Local energies of the spin-(½, 1) XXZ chain with single-ion anisotropy and a field along z

Each cell n ∈ ℤ has spins aₙ and bₙ of lengths ½ and 1 (ħ = 1), and

H = Σₙ [aˣₙbˣₙ + aʸₙbʸₙ + bˣₙaˣₙ₊₁ + bʸₙaʸₙ₊₁ + 2 (aᶻₙbᶻₙ + bᶻₙaᶻₙ₊₁) − 0.5 (bᶻₙ)² − 0.75 (aᶻₙ + bᶻₙ)].

Bound the ground-state energy per cell, e, by Barta's inequality with Jastrow functions.

Bounds are rounded outwards (lower ones down, upper ones and ⟨H⟩ up), but values after ≈ are rounded to the nearest. Gaps come from the printed bounds.

Turning every aₙ by π about z leaves no positive off-diagonal element. The ground state is then nonnegative, so for any ψ > 0, e is an average of the local energy Hψ/ψ per cell over configurations, and at least its minimum. For spins of length s and z component m, put ψ = φ Π √binomial(2s, s + m). A step from m to m ± 1 then contributes s ∓ m in place of a square root. A pattern lists the sites in the order a₁, b₁, a₂, … and repeats. In patterns, +, 0 and − are m = 1, 0 and −1.

For φ = 1 the local energy is 0.375 on ↑+, −1.375 on ↑0, −4.125 on ↑−, −4.875 on ↓+ and −2.75 on ↑0↑−, and a search of all patterns finds nothing lower than −4.875.

For φ = Πₙ u^(bᶻₙ) v^((bᶻₙ)²), lowering aᶻₙ and raising bᶻₙ multiplies φ by u v^(2bᶻₙ + 1); lowering bᶻₙ and raising aᶻₙ₊₁, by u⁻¹ v^(−2bᶻₙ + 1) (with the values before the move).

pattern | local energy | at u = 7/5, v = 2
↑+ | 0.375 | 0.3750
↑0 | −0.375 − uv | −3.1750
↑− | −2.125 − 2uv⁻¹ | −3.5250
↓+ | −2.875 − 2u⁻¹v⁻¹ | −3.5893
↑0↑− | −1.25 − uv⁻¹ − 0.5uv | −3.3500

Each piece of the local energy depends on at most two consecutive spins, so a configuration is a path through overlapping words, and the lowest is a cycle. The table shows a few, including the lowest from a search of them all, the pattern ↓+, so e ≥ −201/56 ≈ −3.5893.

For φ = Πₙ u^(bᶻₙ) v^(2 (aᶻₙbᶻₙ + bᶻₙaᶻₙ₊₁)), lowering aᶻₙ and raising bᶻₙ multiplies φ by u v^(−2bᶻₙ₋₁ − 2bᶻₙ + 2aᶻₙ₊₁ − 1); lowering bᶻₙ and raising aᶻₙ₊₁, by u⁻¹ v^(−2aᶻₙ + 2bᶻₙ + 2bᶻₙ₊₁ − 1).

pattern | local energy | at u = 3/2, v = 2/3
↑+ | 0.375 | 0.3750
↑0 | −0.375 − u | −1.8750
↑− | −2.125 − 2uv⁴ | −2.7176
↓+ | −2.875 − 2u⁻¹v⁴ | −3.1384
↑+↓0 | −0.625 − 0.75u⁻¹ − 0.25uv⁻⁴ | −3.0234
↑+↓− | −0.5 − 0.5(u⁻¹v⁻² + uv⁻²) | −2.9375
↑+↓+↑0↓0 | −0.625 − 0.25(u⁻¹v⁻² + uv⁻⁴) − 0.5u⁻¹v² | −3.0466

With words of four spins, the search finds no cycle below the pattern ↓+, so e ≥ −6101/1944 ≈ −3.1384.

A matrix-product state of bond dimension 16 gives e ≤ −3.095193. Each row below optimizes one factor for every product of z components of its type, but for the conserved total, whose factor affects only ⟨H⟩ and is tuned for that. Distances count places in the order above. The factors printed above were simplified, so a row of the same type can do better. A gap is the distance to −3.095193 as a fraction of that bound's depth below the infinite-temperature energy of −1/3.

products | factors | e ≥ | gap | some lowest patterns | ⟨H⟩ in ψ | time without ⟨H⟩
one site | 2 | −3.513 | 15% | ↑0, ↑−, ↓+ | −1.511 | 0.01 s
pairs, distance ≤ 1 | 4 | −3.112 | 0.61% | ↑−, ↓+, ↑+↓− | −2.708 | 0.02 s
pairs, distance ≤ 2 | 6 | −3.1045 | 0.34% | ↑0, ↑−, ↓+ | −2.602 | 0.02 s
pairs, distance ≤ 3 | 8 | −3.1024 | 0.26% | ↑0, ↑−, ↓+ | −2.682 | 0.03 s
pairs, distance ≤ 4 | 10 | −3.1015 | 0.23% | ↑0, ↑−, ↓+ | −2.664 | 0.2 s
degree ≤ 4, distance ≤ 1 | 6 | −3.108 | 0.46% | ↑0, ↑−, ↓+ | −2.670 | 0.02 s
degree ≤ 4, distance ≤ 2 | 16 | −3.1041 | 0.32% | ↑0, ↓+, ↑+↓0 | −2.944 | 0.1 s

So local energies and that state give −3.1015 ≤ e ≤ −3.095193. The lower bound comes from the optimized factors of the row “pairs, distance ≤ 4”, by a separate certificate that is not printed. For comparison, locally translation-invariant density matrices on seven spins give e ≥ −3.095221 (1 s), a gap of 0.000028, which is 225 times narrower than the 0.006307 of local energies. Altogether, with those density matrices, −3.095221 ≤ e ≤ −3.095193.